A sum of squares for eight Majorana fermions with six couplings

The γᵢ are Hermitian, with γᵢγⱼ + γⱼγᵢ = 2δᵢⱼ, and act on 16 states, of both fermion parities. A string is a Hermitian product such as iγ₁γ₂, and squares to 1. Enclose the lowest eigenvalue E₀ of
  (a) H = iγ₃γ₈ − 2γ₁γ₂γ₄γ₇ + 2γ₁γ₂γ₅γ₆ + γ₁γ₃γ₄γ₆ + 2γ₃γ₄γ₅γ₆ + γ₃γ₅γ₆γ₇
  (b) H = −4iγ₃γ₈ + 4γ₁γ₂γ₄γ₇ + 4γ₁γ₂γ₅γ₆ + γ₁γ₃γ₄γ₆ + 3γ₃γ₄γ₅γ₆ + γ₃γ₅γ₆γ₇
  (c) H = iγ₃γ₈ − γ₁γ₂γ₄γ₇ + γ₁γ₂γ₅γ₆ + γ₁γ₃γ₄γ₆ + γ₃γ₄γ₅γ₆ + γ₃γ₅γ₆γ₇

Bounds are rounded outwards (lower ones down, upper ones up). Unless stated otherwise, percentages come from the rounded numbers as printed.

(a) Giving each term its own lowest eigenvalue, E₀ ≥ −9. The aim is to write the energy as a constant plus squares A†A, whose means cannot be negative. Take
  A₁ = 3 + 10γ₃γ₅γ₆γ₇ − 5γ₄γ₇ + iγ₁γ₄γ₆γ₈ + 8γ₁γ₂γ₃γ₄γ₅γ₆
    A₁†A₁ = 199 + 60γ₃γ₅γ₆γ₇ + 100γ₃γ₄γ₅γ₆ + 20iγ₁γ₃γ₄γ₅γ₇γ₈ − 160γ₁γ₂γ₄γ₇
  A₂ = 4 + 3iγ₃γ₈ + 3γ₁γ₃γ₄γ₆ + 2γ₁γ₅ + iγ₄γ₅γ₆γ₈ + iγ₅γ₆γ₇γ₈
    A₂†A₂ = 40 + 24iγ₃γ₈ + 24γ₁γ₃γ₄γ₆ + 18γ₃γ₄γ₅γ₆ + 6γ₃γ₅γ₆γ₇ − 6iγ₁γ₃γ₄γ₅γ₇γ₈
Let W = 3A₁†A₁ + 10A₂†A₂, and compare it with the energy term by term:
operator | coefficient in W | in 240H
iγ₃γ₈ | 10·24 = 240 | 240
γ₁γ₂γ₄γ₇ | 3·(−160) = −480 | −480
γ₁γ₂γ₅γ₆ | 0 | 480
γ₁γ₃γ₄γ₆ | 10·24 = 240 | 240
γ₃γ₄γ₅γ₆ | 3·100 + 10·18 = 480 | 480
γ₃γ₅γ₆γ₇ | 3·60 + 10·6 = 240 | 240
iγ₁γ₃γ₄γ₅γ₇γ₈ | 3·20 + 10·(−6) = 0 | 0
1 | 3·199 + 10·40 = 997 | 0
So 240H = W − 997 + 480γ₁γ₂γ₅γ₆. As ⟨W⟩ ≥ 0 and no string's mean exceeds 1 in size, E₀ ≥ (−997 − 480)/240 = −1477/240 ≥ −6.1542.

For an upper bound, start from the uniform mixture with γ₁γ₃γ₄γ₆ = γ₁γ₂γ₅γ₆ = −1, γ₁γ₂γ₄γ₇ = 1. With c = cos θ and s = sin θ, U = exp(iθG/2) has U†PU = cP + i·sPG if P anticommutes with G. Apply U in turn for
  G = iγ₁γ₅, c₁ = 4/5, s₁ = 3/5
  G = γ₁γ₄γ₆γ₈, c₂ = 21/29, s₂ = −20/29
  G = iγ₁γ₂γ₃γ₄γ₅γ₆, c₃ = 12/13, s₃ = −5/13
Only products of the fixed strings have nonzero means in the starting state, so ⟨iγ₃γ₈⟩ = c₁s₂c₃ = −192/377, ⟨γ₁γ₂γ₄γ₇⟩ = c₁c₃ = 48/65, ⟨γ₁γ₂γ₅γ₆⟩ = −1, ⟨γ₁γ₃γ₄γ₆⟩ = −c₁c₂ = −84/145, ⟨γ₃γ₄γ₅γ₆⟩ = −s₁ = −3/5, ⟨γ₃γ₅γ₆γ₇⟩ = c₁s₃ = −4/13. This gives ⟨H⟩ = −192/377 − 2·(48/65) + 2·(−1) − 84/145 + 2·(−3/5) − 4/13 ≤ −6.0732.

Hence −6.1542 ≤ E₀ ≤ −6.0732, a gap of 1.3% of the trial energy's depth below the spectrum's mean (at 0). Numerically (uncertified) E₀ ≈ −6.1231, so the upper bound has 62% of the slack. Of the unrounded lower bound's slack in the ground state, in shares rounded to add up, the squares in turn hold 5%, 95%, and the leftover terms 0%.

(b) Term by term, E₀ ≥ −17. Take
  A₁ = 4iγ₃γ₈ + 4γ₁γ₂γ₄γ₇ − γ₁γ₃γ₄γ₆
    A₁² = 33 + 32iγ₁γ₂γ₃γ₄γ₇γ₈ + 8γ₂γ₃γ₆γ₇
  A₂ = 1 + 9γ₃γ₅γ₆γ₇ − 3γ₄γ₇ + 4iγ₅γ₆γ₇γ₈ − γ₁γ₄γ₅γ₇ − 4γ₁γ₂γ₃γ₄γ₅γ₆
    A₂†A₂ = 124 + 18γ₃γ₅γ₆γ₇ − 2γ₁γ₄γ₅γ₇ + 54γ₃γ₄γ₅γ₆ − 72iγ₃γ₈ + 18γ₁γ₃γ₄γ₆ + 72γ₁γ₂γ₄γ₇ − 32iγ₁γ₂γ₃γ₄γ₇γ₈ − 8γ₂γ₃γ₆γ₇
Let W = A₁² + A₂†A₂:
operator | in W | in 18H
iγ₃γ₈ | −72 | −72
γ₁γ₂γ₄γ₇ | 72 | 72
γ₁γ₂γ₅γ₆ | 0 | 72
γ₁γ₃γ₄γ₆ | 18 | 18
γ₃γ₄γ₅γ₆ | 54 | 54
γ₃γ₅γ₆γ₇ | 18 | 18
iγ₁γ₂γ₃γ₄γ₇γ₈ | 32 − 32 = 0 | 0
γ₂γ₃γ₆γ₇ | 8 − 8 = 0 | 0
γ₁γ₄γ₅γ₇ | −2 | 0
1 | 33 + 124 = 157 | 0
So 18H = W − 157 + 72γ₁γ₂γ₅γ₆ + 2γ₁γ₄γ₅γ₇. Thus E₀ ≥ (−157 − 72 − 2)/18 = −77/6 ≥ −12.8334.

For an upper bound, start from the uniform mixture with γ₁γ₂γ₅γ₆ = γ₁γ₂γ₄γ₇ = −1, iγ₃γ₈ = 1. Apply U in turn for
  G = γ₄γ₅γ₆γ₈, c₁ = 12/13, s₁ = 5/13
  G = γ₁γ₄γ₆γ₈, c₂ = 24/25, s₂ = −7/25
Then ⟨iγ₃γ₈⟩ = c₁c₂ = 288/325, ⟨γ₁γ₂γ₄γ₇⟩ = −c₁ = −12/13, ⟨γ₁γ₂γ₅γ₆⟩ = −1, ⟨γ₁γ₃γ₄γ₆⟩ = c₁s₂ = −84/325, ⟨γ₃γ₄γ₅γ₆⟩ = −s₁ = −5/13, ⟨γ₃γ₅γ₆γ₇⟩ = 0. This gives ⟨H⟩ = −4·(288/325) + 4·(−12/13) + 4·(−1) − 84/325 + 3·(−5/13) = −4111/325 ≤ −12.6492.

Hence −12.8334 ≤ E₀ ≤ −12.6492, a gap of 1.5% of the trial energy's depth below the spectrum's mean (at 0). Numerically E₀ ≈ −12.7204, so the lower bound has 61% of the slack. The squares hold 4%, 4%, and the leftover terms 92%.

(c) Term by term, E₀ ≥ −6. Take
  A₁ = 1 + 3γ₃γ₄γ₅γ₆ − γ₁γ₅ + γ₄γ₇ − iγ₄γ₅γ₆γ₈ − γ₁γ₂γ₃γ₅γ₆γ₇
    A₁†A₁ = 14 + 6γ₃γ₄γ₅γ₆ + 6γ₁γ₃γ₄γ₆ + 6γ₃γ₅γ₆γ₇ + 6iγ₃γ₈ − 6γ₁γ₂γ₄γ₇ − 2γ₁γ₄γ₅γ₇ + 2γ₂γ₃γ₆γ₇ − 2iγ₁γ₂γ₃γ₄γ₇γ₈
  A₂ = 1 + iγ₁γ₄γ₆γ₈ − 2γ₂γ₃γ₆γ₇ − γ₁γ₂γ₃γ₄γ₅γ₆
    A₂†A₂ = 7 − 4γ₂γ₃γ₆γ₇ + 4iγ₁γ₂γ₃γ₄γ₇γ₈ + 4γ₁γ₄γ₅γ₇
Let W = 2A₁†A₁ + A₂†A₂:
operator | in W | in 12H
iγ₃γ₈ | 2·6 = 12 | 12
γ₁γ₂γ₄γ₇ | 2·(−6) = −12 | −12
γ₁γ₂γ₅γ₆ | 0 | 12
γ₁γ₃γ₄γ₆ | 2·6 = 12 | 12
γ₃γ₄γ₅γ₆ | 2·6 = 12 | 12
γ₃γ₅γ₆γ₇ | 2·6 = 12 | 12
γ₁γ₄γ₅γ₇ | 2·(−2) + 4 = 0 | 0
γ₂γ₃γ₆γ₇ | 2·2 − 4 = 0 | 0
iγ₁γ₂γ₃γ₄γ₇γ₈ | 2·(−2) + 4 = 0 | 0
1 | 2·14 + 7 = 35 | 0
So 12H = W − 35 + 12γ₁γ₂γ₅γ₆. Thus E₀ ≥ (−35 − 12)/12 = −47/12 ≥ −3.9167.

For an upper bound, start from the uniform mixture with γ₁γ₂γ₅γ₆ = iγ₃γ₈ = −1, γ₁γ₂γ₄γ₇ = 1. Apply U in turn for
  G = γ₁γ₄γ₆γ₈, c₁ = 21/29, s₁ = 20/29
  G = iγ₁γ₂γ₃γ₄γ₅γ₆, c₂ = 15/17, s₂ = −8/17
  G = iγ₁γ₂γ₃γ₅γ₆γ₇, c₃ = 12/13, s₃ = 5/13
Then ⟨iγ₃γ₈⟩ = −c₁c₂c₃ = −3780/6409, ⟨γ₁γ₂γ₄γ₇⟩ = c₂c₃ = 180/221, ⟨γ₁γ₂γ₅γ₆⟩ = −1, ⟨γ₁γ₃γ₄γ₆⟩ = −s₁c₃ = −240/377, ⟨γ₃γ₄γ₅γ₆⟩ = −c₂s₃ = −75/221, ⟨γ₃γ₅γ₆γ₇⟩ = s₂ = −8/17. This gives ⟨H⟩ = −3780/6409 − 180/221 − 1 − 240/377 − 75/221 − 8/17 ≤ −3.8508.

Hence −3.9167 ≤ E₀ ≤ −3.8508, a gap of 1.7% of the trial energy's depth below the spectrum's mean (at 0). Numerically E₀ ≈ −3.9093, so the upper bound has 89% of the slack. The squares hold 19%, 81%, and the leftover terms 0%.